Seven quantum particles joined as a network of 13 bonds: bounds from springs

Seven distinguishable particles of mass 1 move in the one-dimensional continuum at zero total momentum. They are bonded along 17, 25, 26, 34, 35, 36, 37, 45, 46, 47, 56, 57, 67, and H = Σpᵢ²/2mᵢ + Σ_bonds v(r), with ħ = 1. Bound the ground-state energy E for v = ln r and v = r^(3/2).

Bounds are rounded outwards (lower ones down, upper ones up), and the constants in their formulas in the safe direction. Percentages come from the printed numbers.

If the kinetic energy is at least Σap², with each p conjugate to its bond, then E is at least the sum of the lowest levels e(a) of ap² + v. The naive split divides each particle's 1/2m equally among its bonds. Any springs kr²/2 on the bonds give a split that wastes nothing: if their ground state has ⟨r²⟩ = (1/2)D on a bond, then a = kD²/2 and p = Σₗ⟨rₗ·r⟩pₗ/⟨r²⟩ (optimized Hall–Post). In the tables D, a and e are rounded down in turn, and sums count each bond of a row. For k = 1 the normal modes' z = ω² solve (z − 5)(z − 6)(z⁴ − 15z³ + 74z² − 132z + 70) = 0, and are 0.928, 2.12, 5, 5.66, 6, 6.30, so Σω = ΣD ≈ 11.99.
bonds | naive a | D | a
17 | 1/2 + 1/10 = 3/5 | 1.287309 | 0.828582
25, 26 | 1/4 + 1/10 = 7/20 | 1.039789 | 0.540580
34 | 1/8 + 1/8 = 1/4 | 0.894427 | 0.399999
35, 36, 45, 46 | 1/8 + 1/10 = 9/40 | 0.867355 | 0.376152
37, 47 | 1/8 + 1/10 = 9/40 | 0.875235 | 0.383018
56 | 1/10 + 1/10 = 1/5 | 0.816496 | 0.333332
57, 67 | 1/10 + 1/10 = 1/5 | 0.847144 | 0.358826

For v = ln r, scaling gives e(a) ≥ −0.529838 + (ln a)/2. The best springs obey k ∝ 1/D, solved by iteration (0.06 s) and rounded.
bond | naive e | e at k = 1 | tuned k | D | a | e
17 | −0.7853 | −0.6239 | 0.46 | 1.84416 | 0.78221 | −0.6527
25 (×2) | −1.0548 | −0.8374 | 0.71 | 1.19904 | 0.51038 | −0.8662
34 | −1.2230 | −0.9880 | 0.91 | 0.92747 | 0.39139 | −0.9989
35 (×4) | −1.2757 | −1.0188 | 0.95 | 0.89627 | 0.38156 | −1.0116
37 (×2) | −1.2757 | −1.0097 | 0.93 | 0.91138 | 0.38623 | −1.0055
56 | −1.3346 | −1.0792 | 1 | 0.84742 | 0.35906 | −1.0420
57 (×2) | −1.3346 | −1.0423 | 0.96 | 0.88066 | 0.37226 | −1.0240
Summing over bonds gives E ≥ −15.7759 (naive), −12.5451 (k = 1) and −12.5314 (tuned k). Parabolas α + 5.55 kr²/2 that touch v lie above it, so envelope theory gives Σα + (1/2)Σω ≤ −16.6457 + 5.5172 × √5.55, and E ≤ −3.6480. A Gaussian with variances sD has ⟨H⟩ ≤ 1.3793/s + 6.5 ln s − 8.3291, so E ≤ −11.9055 at s = 0.212. Write it as exp(−ρ²/4s). Any function of this hyperradius ρ sees at most −0.91954∇² + 13 ln ρ − 18.832 in 6 dimensions, the operator that reproduces those terms, so E ≤ −12.0725.
Thus −12.5314 ≤ E ≤ −12.0725. Relative to ⟨T⟩ = 6.5, the three splits fall short by 57%, 7.3% and 7.1%, and the envelope misses by 130%. Tuning the springs closes 3% of the gap left at k = 1.

For v = r^(3/2), scaling gives e(a) ≥ 1.00118 a^(3/7). The best springs obey k ∝ 1/D^(1/4), solved by iteration (0.06 s) and rounded.
bond | naive e | e at k = 1 | tuned k | D | a | e
17 | 0.8043 | 0.923662 | 0.88 | 1.366206 | 0.821268 | 0.920158
25 (×2) | 0.6384 | 0.769172 | 0.94 | 1.066901 | 0.534990 | 0.765753
34 | 0.5526 | 0.676030 | 0.98 | 0.901669 | 0.398373 | 0.674850
35 (×4) | 0.5282 | 0.658453 | 0.99 | 0.873384 | 0.377585 | 0.659527
37 (×2) | 0.5282 | 0.663577 | 0.98 | 0.883666 | 0.382624 | 0.663285
56 | 0.5022 | 0.625217 | 1 | 0.822690 | 0.338409 | 0.629280
57 (×2) | 0.5022 | 0.645279 | 0.99 | 0.854465 | 0.361404 | 0.647262
Summing over bonds gives E ≥ 7.3095 (naive), 9.014777 (k = 1) and 9.014996 (tuned k). Parabolas α + 2.04 kr²/2 that touch v lie above it, so envelope theory gives Σα + (1/2)Σω ≤ 1.4159 + 5.8984 × √2.04, and E ≤ 9.8406. A Gaussian with variances sD has ⟨H⟩ ≤ 1.47460/s + 10.6357 s^(3/4), so E ≤ 9.0281 at s = 0.381. Functions of its hyperradius see at most −0.983067∇² + 2.85962 ρ^(3/2) in 6 dimensions, so E ≤ 9.0238.
Thus 9.014996 ≤ E ≤ 9.0238. Relative to the best upper bound, the three splits fall short by 19%, 0.10% and 0.098%, and the envelope misses by 9.1%. Tuning the springs closes 2% of the gap left at k = 1.